# Anderson's bound from overlapping clusters, with boundary terms: two C–H σ bonds and one lone pair of the methyl anion with the three bonds at C each 8° out of plane

The methyl anion (CH₃⁻, SMILES [CH3-]), with the three bonds at C each 8° out of plane. Bond lengths in Å: C–H3, C–H4 1.15. We keep 6 electrons in 5 atom-centred combinations of RHF/6-31G orbitals, and freeze the other 4. They are 1 = sp(C→H3), 2 = s(H3), 3 = sp(C→H4), 4 = s(H4), 5 = p(C). Only the Coulomb integrals (pp|qq) and the larger exchange integrals (pq|pq) are kept, and the mean field of the others is included in h. Off-diagonal elements of h that are smaller than 40 millihartree are dropped.

H = Σ h_pq E_pq + ½ Σ (pq|rs) (E_pq E_rs − δ_qr E_ps), where E_pq = a†_p↑ a_q↑ + a†_p↓ a_q↓. It is defined by these rounded integrals, in units of 10 millihartree, with h_pq = h_qp and (pq|rs) = (qp|rs) = (rs|pq). Any others are zero.
h11 = −251, h22 = −184, h33 = −251, h44 = −184, h55 = −217, h12 = −38, h13 = −10, h24 = −7, h34 = −38
(11|11) = 77, (11|22) = 47, (11|33) = 62, (11|44) = 35, (11|55) = 53, (22|22) = 78, (22|33) = 35, (22|44) = 24, (22|55) = 34, (33|33) = 77, (33|44) = 47, (33|55) = 53, (44|44) = 78, (44|55) = 34, (55|55) = 52
(13|13) = 6, (15|15) = 5, (35|35) = 5

Proved bounds are rounded outwards, and the gaps between them come from the printed numbers. Means, estimates and other approximate numbers below are rounded one at a time, so a list of them can miss its exact total in the last digit, and one that shows as zero may just be small. The bounds and gains that are used to compare choices come from unrounded coefficients, so a proof with rounded ones can differ from them. Choices that are combined are tuned again together, so their gains do not simply add.

The aim is to bound the lowest energy E of 6 electrons from below. If H is a sum of terms H_c on small clusters, and each has the lowest level e_c, then every H_c − e_c is a sum of squares, and E ≥ Σ e_c. Let z1 = E_11 − 1 be the excess of electrons in orbital 1, S1 its spin, T12 = E_12 + E_21 a hop and P12 = (E_12² + E_21²)/2 a pair hop, and so on.

## A trial state

For an upper bound use a Gutzwiller state ψ. Start from the determinant with these molecular orbitals, given as unnormalized combinations of orbitals 1 to 5:
two electrons in each of (41, 50, 1, −1, 0), (1, −1, 41, 50, 0) and (0, 0, 0, 0, 1)
Expand it in occupations of the original orbitals, and multiply each term by g_p for every doubly occupied p, with g = (1, 0.65, 1, 0.65, 1).
Summing exactly over its determinants gives ⟨z⟩ ≈ (0.01, −0.01, 0.01, −0.01, 1.00) and E ≤ −791.58.

## Making H short-ranged

Choose a few clusters so that every hop and exchange integral lies in one, preferring those whose couplings are strong and share an orbital: A = {1, 2, 3, 4} and B = {1, 2, 3, 5}. We allow at most three clusters of four orbitals, and stop sooner if an extra one would add little in that respect.
In terms of the z, H has the constant −671, the linear terms −21 z1 − 5 z2 − 21 z3 − 5 z4 − 22 z5, and the repulsion ½ Σ J_pq z_p z_q, with J_pq = (pp|qq) − ½ (pq|pq) for p ≠ q and J_pp = (pp|pp). An exchange integral also contributes (pq|pq)(P_pq − 2 S_p·S_q). The repulsion reaches beyond the clusters, so split it into a part that fits inside them and a long-ranged part W(z) that is a sum of squares when the charges add up to zero. The more is kept inside, the less is lost with W. Tuned numerically for clusters that share each term equally, and rounded, the part inside is
11.5 z1² + 29.1 z2² + z3² + 13.9 z4² + 15.6 z5² + 10.2 z1 z2 − 4.8 z1 z3 − 16.4 z1 z4 + 13.3 z1 z5 − 11.7 z2 z3 − 10.3 z2 z4 + 13.9 z2 z5 − 15.6 z3 z4 + 4.1 z3 z5
Exact elimination shows that the rest, W, is nonnegative for charges that add up to zero. So W(z − m) ≥ 0 for m = (0, 0, 0, 0, 1), which is near ⟨z⟩ and has the same sum as z. Dropping that square leaves W(z) − W(z − m), which has at most a constant and terms that are linear in z. Since Σ z = 1, we can also take a tuned chemical potential μ = 34.3 from every linear term and put it in the constant, which matters because the number of electrons in a cluster is not fixed. Then
H ≥ −647.1 − 18.1 z1 − 19.2 z2 − 8.9 z3 − 5.3 z4 − 35.5 z5 + 11.5 z1² + 29.1 z2² + z3² + 13.9 z4² + 15.6 z5² + 10.2 z1 z2 − 4.8 z1 z3 − 16.4 z1 z4 + 13.3 z1 z5 − 11.7 z2 z3 − 10.3 z2 z4 + 13.9 z2 z5 − 15.6 z3 z4 + 4.1 z3 z5 − 38 T12 − 10 T13 − 12 S1·S3 + 6 P13 − 10 S1·S5 + 5 P15 − 7 T24 − 38 T34 − 10 S3·S5 + 5 P35

## Equal shares

Divide each term about equally among the clusters that contain it:
HA = −9.1 z1 − 9.6 z2 − 4.5 z3 − 5.3 z4 + 5.8 z1² + 14.6 z2² + 0.5 z3² + 13.9 z4² + 5.1 z1 z2 − 19 T12 − 2.4 z1 z3 − 5 T13 − 6 S1·S3 + 3 P13 − 16.4 z1 z4 − 5.8 z2 z3 − 10.3 z2 z4 − 7 T24 − 15.6 z3 z4 − 38 T34
HB = −9 z1 − 9.6 z2 − 4.4 z3 − 35.5 z5 + 5.7 z1² + 14.5 z2² + 0.5 z3² + 15.6 z5² + 5.1 z1 z2 − 19 T12 − 2.4 z1 z3 − 5 T13 − 6 S1·S3 + 3 P13 + 13.3 z1 z5 − 10 S1·S5 + 5 P15 − 5.9 z2 z3 + 13.9 z2 z5 + 4.1 z3 z5 − 10 S3·S5 + 5 P35

| cluster | lowest level, rounded down, with its three best numbers of electrons |
| --- | --- |
| A | −93.79 with 4 (singlet); −83.88 with 5 (doublet); −70.23 with 6 (singlet) |
| B | −52.15 with 4 (singlet); −52.08 with 5 (doublet); −52.02 with 6 (singlet) |

So E ≥ −647.1 − 93.79 − 52.15 = −793.04.

## Where the clusters disagree

The bound can be low because we dropped a square, or because the separate ground states of the clusters fail to fit together into one state of all the electrons. To fit, they must at least agree about the orbitals that they share. We compare seven types of operator on those orbitals: charges, squared charges, products of charges, hops, spin couplings, pair hops and hops times charges, by which we mean (z_p + z_q) T_pq. Here are the means in those ground states, for up to three operators of each type, on which they differ most.

| operator | in each cluster | in ψ |
| --- | --- | --- |
| z1 | −0.01 in A, 0.03 in B | 0.01 |
| z2 | 0.01 in A, −0.09 in B | −0.01 |
| z3 | −0.01 in A, −0.93 in B | 0.01 |
| z3² | 0.40 in A, 0.94 in B | 0.39 |
| T12 | 1.96 in A, 1.89 in B | 1.95 |
| S1·S2 | −0.45 in A, −0.42 in B | −0.45 |
| P12 | 0.40 in A, 0.37 in B | 0.39 |
| (z1 + z2) T12 | 0.00 in A, −0.06 in B | 0.00 |
| z1 z3 | −0.02 in A, −0.07 in B | 0.00 |
| T13 | −0.06 in A, 0.49 in B | 0.09 |
| (z1 + z3) T13 | 0.00 in A, −0.29 in B | 0.00 |
| z2 z3 | 0.02 in A, 0.07 in B | 0.00 |
| T23 | 0.00 in A, 0.44 in B | 0.00 |
| (z2 + z3) T23 | 0.01 in A, −0.22 in B | 0.01 |

Adding x times an operator to one cluster and taking it from another leaves the sum unchanged. To first order it raises the bound by x times the difference of the means, so it should be added where its mean is larger. But that holds only until another level of a cluster becomes its lowest, which can be almost at once, as tuning μ tends to leave two levels nearly tied. So the means are only a guide. Even operators that aren't in H can be moved.

Here is the bound when some types of operator may be moved in the best way, with μ and the split of the repulsion tuned again each time (computed, not proved). With exactly equal shares it is about −792.89, and all the types together would give about −791.98. To find which of them matter, add them one at a time, best first. Stop at four, or once all the rest would gain less than 1 millihartree or 8% of the remaining gap to the upper bound. Besides rounding, two things can make a proof fall short of these bounds: its tuning favours small coefficients, and leaves W a safety margin.

Alone: charges, −792.72; squared charges, −792.85; products of charges, −792.69; hops, −792.03; spin couplings, −792.66; pair hops, −792.71; hops times charges, −792.68. Take the hops.

## A second bound

Tuned again for that choice, and rounded, the part inside is
6.5 z1² + 23.9 z2² + 0.5 z3² + 10.8 z4² + 15.7 z5² − 14.1 z1 z4 + 9.8 z1 z5 − 7 z2 z3 − 8.1 z2 z4 + 10.2 z2 z5 − 19.1 z3 z4 + 6.6 z3 z5
Exact elimination shows that the new W is also nonnegative for charges that add up to zero. With the same m, and μ = 36.4,
H ≥ −644.9 − 16.7 z1 − 17.6 z2 − 13.5 z3 − 7.4 z4 − 37.8 z5 + 6.5 z1² + 23.9 z2² + 0.5 z3² + 10.8 z4² + 15.7 z5² − 14.1 z1 z4 + 9.8 z1 z5 − 7 z2 z3 − 8.1 z2 z4 + 10.2 z2 z5 − 19.1 z3 z4 + 6.6 z3 z5 − 38 T12 − 10 T13 − 12 S1·S3 + 6 P13 − 10 S1·S5 + 5 P15 − 7 T24 − 38 T34 − 10 S3·S5 + 5 P35

Letting the hops move, and rounding, gives
HA = −8.3 z1 − 8.8 z2 − 6.8 z3 − 7.4 z4 + 3.3 z1² + 11.9 z2² + 0.3 z3² + 10.8 z4² − 18.8 T12 − 9 T13 − 6 S1·S3 + 3 P13 − 14.1 z1 z4 − 3.5 z2 z3 − 0.1 T23 − 8.1 z2 z4 − 7 T24 − 19.1 z3 z4 − 38 T34
HB = −8.4 z1 − 8.8 z2 − 6.7 z3 − 37.8 z5 + 3.2 z1² + 12 z2² + 0.2 z3² + 15.7 z5² − 19.2 T12 − T13 − 6 S1·S3 + 3 P13 + 9.8 z1 z5 − 10 S1·S5 + 5 P15 − 3.5 z2 z3 + 0.1 T23 + 10.2 z2 z5 + 6.6 z3 z5 − 10 S3·S5 + 5 P35

| cluster | lowest level, rounded down, with its three best numbers of electrons |
| --- | --- |
| A | −93.4 with 4 (singlet); −87.1 with 5 (doublet); −79 with 6 (singlet) |
| B | −53.97 with 4 (singlet); −53.86 with 5 (doublet); −53.82 with 6 (singlet) |

So E ≥ −644.9 − 93.4 − 53.97 = −792.27.

The lower bound is at most 0.69 below the upper bound. Evaluating each nonnegative part in ψ shows where that slack lies.

| part | slack |
| --- | --- |
| the dropped square W(z − m) | 0.10 |
| cluster A, above its lowest level | 0.21 |
| cluster B, above its lowest level | 0.37 |
| rounding of the total and of the rows above | 0.01 |

## Result

So −792.27 ≤ E ≤ −791.58 is proved for this Hamiltonian. The window is 0.69 wide (about 6.9 millihartree). Diagonalizing in floating point gives E ≈ −791.97, which isn't part of the proof.

# The same method for 6 electrons in 5 orbitals of formaldehyde oxide with its C–O2 bond stretched to 2.05 Å

Formaldehyde oxide (CH₂O₂, SMILES C=[O+][O-], with its heavy atoms numbered from the left), with its C–O2 bond stretched from 1.25 to 2.05 Å. Bond lengths in Å: C–H4 1.08. We keep 6 electrons in 5 atom-centred combinations of RHF/cc-pVDZ orbitals, and freeze the other 18. They are 1 = sp(C→H4), 2 = s(H4), 3 = p(O2), 4 = sp(C), 5 = p(C). Only the Coulomb integrals (pp|qq) and the larger exchange integrals (pq|pq) are kept, and the mean field of the others is included in h.

H = Σ h_pq E_pq + ½ Σ (pq|rs) (E_pq E_rs − δ_qr E_ps), where E_pq = a†_p↑ a_q↑ + a†_p↓ a_q↓. It is defined by these rounded integrals, in units of 10 millihartree, with h_pq = h_qp and (pq|rs) = (qp|rs) = (rs|pq). Any others are zero.
h11 = −255, h22 = −195, h33 = −248, h44 = −264, h55 = −237, h12 = −41, h14 = −8, h24 = −9, h35 = −4
(11|11) = 81, (11|22) = 50, (11|33) = 23, (11|44) = 52, (11|55) = 61, (22|22) = 80, (22|33) = 18, (22|44) = 33, (22|55) = 38, (33|33) = 82, (33|44) = 34, (33|55) = 24, (44|44) = 60, (44|55) = 51, (55|55) = 61
(14|14) = 4, (15|15) = 6, (45|45) = 6

The aim is to bound the lowest energy E of 6 electrons from below.

## A trial state

For an upper bound use a Gutzwiller state ψ. Start from the determinant with these molecular orbitals, given as unnormalized combinations of orbitals 1 to 5:
two electrons in each of (50, 37, 0, 0, 0), (0, 0, 25, 0, 2) and (0, 1, 0, 50, 0)
Expand it in occupations of the original orbitals, and multiply each term by g_p for every doubly occupied p, with g = (0.7, 0.95, 0.7, 0.7, 0.7).
Summing exactly over its determinants gives ⟨z⟩ ≈ (0.12, −0.12, 0.97, 1.00, −0.97) and E ≤ −968.01.

## Making H short-ranged

Choose a few clusters so that every hop and exchange integral lies in one, preferring those whose couplings are strong and share an orbital: A = {1, 2, 4, 5} and B = {1, 3, 4, 5}. We allow at most three clusters of four orbitals, and stop sooner if an extra one would add little in that respect.
In terms of the z, H has the constant −823, the linear terms −33.5 z1 − 16 z2 − 108 z3 − 69 z4 − 38.5 z5, and the repulsion ½ Σ J_pq z_p z_q, with J_pq = (pp|qq) − ½ (pq|pq) for p ≠ q and J_pp = (pp|pp). An exchange integral also contributes (pq|pq)(P_pq − 2 S_p·S_q). The repulsion reaches beyond the clusters, so split it into a part that fits inside them and a long-ranged part W(z) that is a sum of squares when the charges add up to zero. Tuned numerically for clusters that share each term equally, and rounded, the part inside is
1.1 z1² + 7.5 z2² + 29.1 z3² + 3.4 z4² + 10.6 z5² − 21.8 z1 z2 − 0.8 z1 z3 − 8.5 z1 z4 + 3.4 z1 z5 − 19.2 z2 z4 − 10.1 z2 z5 + 1.9 z3 z4 + 1.8 z3 z5 + 1.9 z4 z5
Exact elimination shows that the rest, W, is nonnegative for charges that add up to zero. So W(z − m) ≥ 0 for m = (0.1, −0.1, 1, 1, −1), which is near ⟨z⟩ and has the same sum as z. Dropping that square leaves W(z) − W(z − m), which has at most a constant and terms that are linear in z. Since Σ z = 1, we can also take a tuned chemical potential μ = −15.1 from every linear term and put it in the constant, which matters because the number of electrons in a cluster is not fixed. Then
H ≥ −860.861 + 10 z1 + 21.88 z2 − 58.62 z3 − 14.07 z4 + 5.75 z5 + 1.1 z1² + 7.5 z2² + 29.1 z3² + 3.4 z4² + 10.6 z5² − 21.8 z1 z2 − 0.8 z1 z3 − 8.5 z1 z4 + 3.4 z1 z5 − 19.2 z2 z4 − 10.1 z2 z5 + 1.9 z3 z4 + 1.8 z3 z5 + 1.9 z4 z5 − 41 T12 − 8 T14 − 8 S1·S4 + 4 P14 − 12 S1·S5 + 6 P15 − 9 T24 − 4 T35 − 12 S4·S5 + 6 P45

## Equal shares

Divide each term about equally among the clusters that contain it:
HA = 5 z1 + 21.88 z2 − 7 z4 + 2.9 z5 + 0.6 z1² + 7.5 z2² + 1.7 z4² + 5.3 z5² − 21.8 z1 z2 − 41 T12 − 4.3 z1 z4 − 4 T14 − 4 S1·S4 + 2 P14 + 1.7 z1 z5 − 6 S1·S5 + 3 P15 − 19.2 z2 z4 − 9 T24 − 10.1 z2 z5 + 0.9 z4 z5 − 6 S4·S5 + 3 P45
HB = 5 z1 − 58.62 z3 − 7.07 z4 + 2.85 z5 + 0.5 z1² + 29.1 z3² + 1.7 z4² + 5.3 z5² − 0.8 z1 z3 − 4.2 z1 z4 − 4 T14 − 4 S1·S4 + 2 P14 + 1.7 z1 z5 − 6 S1·S5 + 3 P15 + 1.9 z3 z4 + 1.8 z3 z5 − 4 T35 + z4 z5 − 6 S4·S5 + 3 P45

| cluster | lowest level, rounded down, with its three best numbers of electrons |
| --- | --- |
| A | −72.88 with 3 (doublet); −74.3 with 4 (triplet); −74.29 with 5 (doublet) |
| B | −36.56 with 4 (singlet); −36.55 with 5 (doublet); −36.57 with 6 (singlet) |

So E ≥ −860.861 − 74.3 − 36.57 = −971.731.

## Where the clusters disagree

The bound can be low because we dropped a square, or because the separate ground states of the clusters fail to fit together into one state of all the electrons. Here are the means in those ground states, for up to three operators of each type, on which they differ most.

| operator | in each cluster | in ψ |
| --- | --- | --- |
| z1 | 0.08 in A, 0.88 in B | 0.12 |
| z4 | 0.08 in A, 0.98 in B | 1.00 |
| z5 | 0.00 in A, −0.83 in B | −0.97 |
| z1² | 0.43 in A, 0.99 in B | 0.41 |
| z4² | 0.09 in A, 0.99 in B | 1.00 |
| z5² | 0.00 in A, 0.97 in B | 0.97 |
| z1 z4 | −0.04 in A, 0.86 in B | 0.12 |
| T14 | 0.31 in A, 0.09 in B | −0.05 |
| S1·S4 | 0.03 in A, −0.01 in B | 0.00 |
| P14 | −0.02 in A, 0.04 in B | 0.00 |
| (z1 + z4) T14 | 0.25 in A, 0.00 in B | −0.03 |
| z1 z5 | 0.00 in A, −0.95 in B | −0.12 |
| S1·S5 | 0.04 in A, 0.00 in B | 0.00 |
| P15 | 0.00 in A, −0.45 in B | 0.00 |
| z4 z5 | 0.00 in A, −0.85 in B | −0.97 |
| S4·S5 | 0.23 in A, 0.00 in B | 0.00 |
| P45 | 0.00 in A, −0.16 in B | 0.00 |

Here is the bound when some types of operator may be moved in the best way, with μ and the split of the repulsion tuned again each time (computed, not proved). With exactly equal shares it is about −971.61, and all the types together would give about −969.15.

Alone: charges, −970.51; squared charges, −971.10; products of charges, −970.85; hops, −970.18; spin couplings, −971.49; pair hops, −971.44; hops times charges, −970.63. Take the hops.

Adding next: charges, −969.24; squared charges, −969.51; products of charges, −969.38; spin couplings, −969.54; pair hops, −970.02; hops times charges, −970.18. Take the charges.

## A second bound

Tuned again for that choice, and rounded, the part inside is
0.6 z1² + 19.4 z2² + 43.5 z3² + 17.3 z4² + 6.5 z5² − 10.4 z1 z2 − 14.3 z1 z3 − 2.5 z1 z4 − 5.8 z1 z5 − 0.2 z2 z4 − 6.5 z2 z5 + 23.9 z3 z4 + 2.6 z3 z5 + 11.4 z4 z5
Exact elimination shows that the new W is also nonnegative for charges that add up to zero. With the same m, and μ = −19.8,
H ≥ −831.031 + 14.24 z1 + 12.42 z2 − 102.57 z3 − 48.37 z4 − 6.77 z5 + 0.6 z1² + 19.4 z2² + 43.5 z3² + 17.3 z4² + 6.5 z5² − 10.4 z1 z2 − 14.3 z1 z3 − 2.5 z1 z4 − 5.8 z1 z5 − 0.2 z2 z4 − 6.5 z2 z5 + 23.9 z3 z4 + 2.6 z3 z5 + 11.4 z4 z5 − 41 T12 − 8 T14 − 8 S1·S4 + 4 P14 − 12 S1·S5 + 6 P15 − 9 T24 − 4 T35 − 12 S4·S5 + 6 P45

Letting the hops and charges move, and rounding, gives
HA = 1.6 z1 + 12.42 z2 − 14.6 z4 − 3.4 z5 + 0.3 z1² + 19.4 z2² + 8.7 z4² + 3.3 z5² − 10.4 z1 z2 − 41 T12 − 1.3 z1 z4 − 7.8 T14 − 4 S1·S4 + 2 P14 − 2.9 z1 z5 − 6 S1·S5 + 3 P15 − 0.2 z2 z4 − 9 T24 − 6.5 z2 z5 + 5.7 z4 z5 − 6 S4·S5 + 3 P45
HB = 12.64 z1 − 102.57 z3 − 33.77 z4 − 3.37 z5 + 0.3 z1² + 43.5 z3² + 8.6 z4² + 3.2 z5² − 14.3 z1 z3 − 1.2 z1 z4 − 0.2 T14 − 4 S1·S4 + 2 P14 − 2.9 z1 z5 − 6 S1·S5 + 3 P15 + 23.9 z3 z4 + 2.6 z3 z5 − 4 T35 + 5.7 z4 z5 − 6 S4·S5 + 3 P45

| cluster | lowest level, rounded down, with its three best numbers of electrons |
| --- | --- |
| A | −74.98 with 4 (triplet); −74.97 with 5 (doublet); −69.02 with 6 (singlet) |
| B | −63.48 with 4 (singlet); −63.39 with 5 (doublet); −63.34 with 6 (singlet) |

So E ≥ −831.031 − 74.98 − 63.48 = −969.491.

The lower bound is at most 1.49 below the upper bound.

| part | slack |
| --- | --- |
| the dropped square W(z − m) | 0.04 |
| cluster A, above its lowest level | 0.69 |
| cluster B, above its lowest level | 0.74 |
| rounding of the total and of the rows above | 0.02 |

## Result

So, rounding outwards, −969.50 ≤ E ≤ −968.01 is proved for this Hamiltonian. The window is 1.49 wide (about 15 millihartree). Diagonalizing in floating point gives E ≈ −969.15, which isn't part of the proof.